Tsirelson's bound for a Bell operator with 5 + 4 observables

Hermitian operators Aᵢ on one system and Bⱼ on another all square to 1. Let E₀ be the least mean of H over all such operators and all states. Does the bound for numbers ±1 still hold?
  (a) H = A₁(B₁ + B₂ + B₃) + A₂(B₁ − B₄) + A₃(2B₂ − B₃ − B₄) + A₄(B₂ + B₄) + A₅(B₃ − 2B₄)
  (b) H = A₁(2B₁ + B₂ + B₃) + A₂(B₁ − 2B₄) + A₃(2B₂ − B₃ + B₄) + A₄(B₂ − B₄) + A₅(2B₃ − B₄)
  (c) H = A₁(B₁ + 2B₂ + B₃) + A₂(B₁ − 2B₄) + A₃(B₂ + B₃ − B₄) + A₄(2B₂ + B₄) + A₅(B₃ + B₄)
  (d) H = A₁(B₁ + 2B₂ + B₃) + A₂(2B₁ − 3B₄) + A₃(2B₂ + B₃ + 2B₄) + A₄(3B₂ + 3B₄) + A₅(2B₃ − 3B₄)

Bounds are rounded outwards (lower ones down, upper ones up). Percentages come from the rounded numbers as printed.

(a) Write H = Σ AᵢCᵢ. With numbers ±1, the best A's give −Σ|Cᵢ|, and B₁ = 1 loses nothing. The signs of the B's give Σ|Cᵢ| = 6 for ++++, 10 for +++−, 8 for ++−+, 8 for ++−−, 6 for +−++, 10 for +−+−, 6 for +−−+, 6 for +−−−. So classically H ≥ −10.

For operators, with braces for anticommutators,
  C₁² = 3 + {B₁, B₂} + {B₁, B₃} + {B₂, B₃}
  C₂² = 2 − {B₁, B₄}
  C₃² = 6 − 2{B₂, B₃} − 2{B₂, B₄} + {B₃, B₄}
  C₄² = 2 + {B₂, B₄}
  C₅² = 5 − 2{B₃, B₄}
Weights are chosen roughly in proportion to 1/√⟨Cᵢ²⟩ at a numerical minimum of ⟨H⟩. The anticommutators cancel or fit into squares: W = 3C₁² + 3C₂² + 3C₃² + 6C₄² + 2C₅² = 55 + 3{B₁, B₂} + 3{B₁, B₃} − 3{B₁, B₄} − 3{B₂, B₃} − {B₃, B₄} = 72 − [3(−B₁ + B₂ + B₃)² + 3(B₁ + B₄)² + (B₃ + B₄)²] ≤ 72. As ⟨AᵢCᵢ⟩² ≤ ⟨Cᵢ²⟩, Cauchy–Schwarz gives ⟨H⟩² ≤ (1/3 + 1/3 + 1/3 + 1/6 + 1/2)·72 = 120, and E₀ ≥ −2√30 ≥ −10.9545.

In a singlet, spin components along unit vectors a and b have the mean product −a·b, so an Aᵢ along Cᵢ gives minus its length. With Pauli matrices Z and X, take B₁ = Z, B₂ = (3/5)Z + (4/5)X, B₃ = (4/5)Z − (3/5)X, B₄ = −(12/13)Z + (5/13)X. Then
  C₁ = (12/5)Z + (1/5)X, of length √145/5
  C₂ = (25/13)Z − (5/13)X, of length 5√26/13
  C₃ = (86/65)Z + (118/65)X, of length 2√5330/65
  C₄ = −(21/65)Z + (77/65)X, of length 7√130/65
  C₅ = (172/65)Z − (89/65)X, of length √37505/65
and ⟨H⟩ ≤ −10.8231, which breaks the classical bound.

Hence −10.9545 ≤ E₀ ≤ −10.8231, a gap of 16% of the trial state's violation of the classical bound (10.8231 − 10 = 0.8231).

(b) The signs of the B's give Σ|Cᵢ| = 8 for ++++, 12 for +++−, 10 for ++−+, 10 for ++−−, 8 for +−++, 12 for +−+−, 6 for +−−+, 6 for +−−−. So classically H ≥ −12.

For operators,
  C₁² = 6 + 2{B₁, B₂} + 2{B₁, B₃} + {B₂, B₃}
  C₂² = 5 − 2{B₁, B₄}
  C₃² = 6 − 2{B₂, B₃} + 2{B₂, B₄} − {B₃, B₄}
  C₄² = 2 − {B₂, B₄}
  C₅² = 5 − 2{B₃, B₄}
Then W = C₁² + C₂² + C₃² + 2C₄² + C₅² = 26 + 2{B₁, B₂} + 2{B₁, B₃} − 2{B₁, B₄} − {B₂, B₃} − 3{B₃, B₄} = 42 − [(−2B₁ + B₂ + B₃)² + 2(B₁ + B₄)² + 3(B₃ + B₄)²] ≤ 42. So ⟨H⟩² ≤ (1 + 1 + 1 + 1/2 + 1)·42 = 189, and E₀ ≥ −3√21 ≥ −13.7478.

Take B₁ = Z, B₂ = (3/5)Z + (4/5)X, B₃ = (4/5)Z − (3/5)X, B₄ = −(4/5)Z + (3/5)X. Then
  C₁ = (17/5)Z + (1/5)X, of length √290/5
  C₂ = (13/5)Z − (6/5)X, of length √205/5
  C₃ = −(2/5)Z + (14/5)X, of length 2√2
  C₄ = (7/5)Z + (1/5)X, of length √2
  C₅ = (12/5)Z − (9/5)X, of length 3
and ⟨H⟩ ≤ −13.5120, which breaks the classical bound.

Hence −13.7478 ≤ E₀ ≤ −13.5120, a gap of 16% of the trial state's violation of the classical bound (13.512 − 12 = 1.512).

(c) The signs of the B's give Σ|Cᵢ| = 11 for ++++, 11 for +++−, 7 for ++−+, 9 for ++−−, 5 for +−++, 7 for +−+−, 7 for +−−+, 11 for +−−−. So classically H ≥ −11.

For operators,
  C₁² = 6 + 2{B₁, B₂} + {B₁, B₃} + 2{B₂, B₃}
  C₂² = 5 − 2{B₁, B₄}
  C₃² = 3 + {B₂, B₃} − {B₂, B₄} − {B₃, B₄}
  C₄² = 5 + 2{B₂, B₄}
  C₅² = 2 + {B₃, B₄}
Then W = 2C₁² + 3C₂² + 4C₃² + 4C₄² + 6C₅² = 71 + 4{B₁, B₂} + 2{B₁, B₃} − 6{B₁, B₄} + 8{B₂, B₃} + 4{B₂, B₄} + 2{B₃, B₄} = 105 − [(2/3)(3B₁ − 2B₂ − B₃ + 3B₄)² + (28/3)(B₂ − B₃)²] ≤ 105. So ⟨H⟩² ≤ (1/2 + 1/3 + 1/4 + 1/4 + 1/6)·105 = 315/2, and E₀ ≥ −3√70/2 ≥ −12.5500.

Take B₁ = Z, B₂ = (4/5)Z + (3/5)X, B₃ = (4/5)Z + (3/5)X, B₄ = −(3/5)Z + (4/5)X. Then
  C₁ = (17/5)Z + (9/5)X, of length √370/5
  C₂ = (11/5)Z − (8/5)X, of length √185/5
  C₃ = (11/5)Z + (2/5)X, of length √5
  C₄ = Z + 2X, of length √5
  C₅ = (1/5)Z + (7/5)X, of length √2
and ⟨H⟩ ≤ −12.4537, which breaks the classical bound.

Hence −12.5500 ≤ E₀ ≤ −12.4537, a gap of 6.6% of the trial state's violation of the classical bound (12.4537 − 11 = 1.4537).

(d) The signs of the B's give Σ|Cᵢ| = 17 for ++++, 15 for +++−, 17 for ++−+, 9 for ++−−, 3 for +−++, 19 for +−+−, 9 for +−−+, 19 for +−−−. So classically H ≥ −19.

For operators,
  C₁² = 6 + 2{B₁, B₂} + {B₁, B₃} + 2{B₂, B₃}
  C₂² = 13 − 6{B₁, B₄}
  C₃² = 9 + 2{B₂, B₃} + 4{B₂, B₄} + 2{B₃, B₄}
  C₄² = 18 + 9{B₂, B₄}
  C₅² = 13 − 6{B₃, B₄}
Then W = 4C₁² + 3C₂² + 3C₃² + 2C₄² + 3C₅² = 165 + 8{B₁, B₂} + 4{B₁, B₃} − 18{B₁, B₄} + 14{B₂, B₃} + 30{B₂, B₄} − 12{B₃, B₄} = 261 − [(1/13)(−4B₁ − 14B₂ + 13B₃ + 12B₄)² + (1/1677)(−160B₁ + 129B₂ − 222B₄)² + (1/989)(22B₁ + 23B₄)² + (1/69)B₁²] ≤ 261. So ⟨H⟩² ≤ (1/4 + 1/3 + 1/3 + 1/2 + 1/3)·261 = 1827/4, and E₀ ≥ −3√203/2 ≥ −21.3718.

Take B₁ = Z, B₂ = X, B₃ = (4/5)Z + (3/5)X, B₄ = −(4/5)Z + (3/5)X. Then
  C₁ = (9/5)Z + (13/5)X, of length √10
  C₂ = (22/5)Z − (9/5)X, of length √565/5
  C₃ = −(4/5)Z + (19/5)X, of length √377/5
  C₄ = −(12/5)Z + (24/5)X, of length 12√5/5
  C₅ = 4Z − (3/5)X, of length √409/5
and ⟨H⟩ ≤ −21.2108, which breaks the classical bound.

Hence −21.3718 ≤ E₀ ≤ −21.2108, a gap of 7.3% of the trial state's violation of the classical bound (21.2108 − 19 = 2.2108).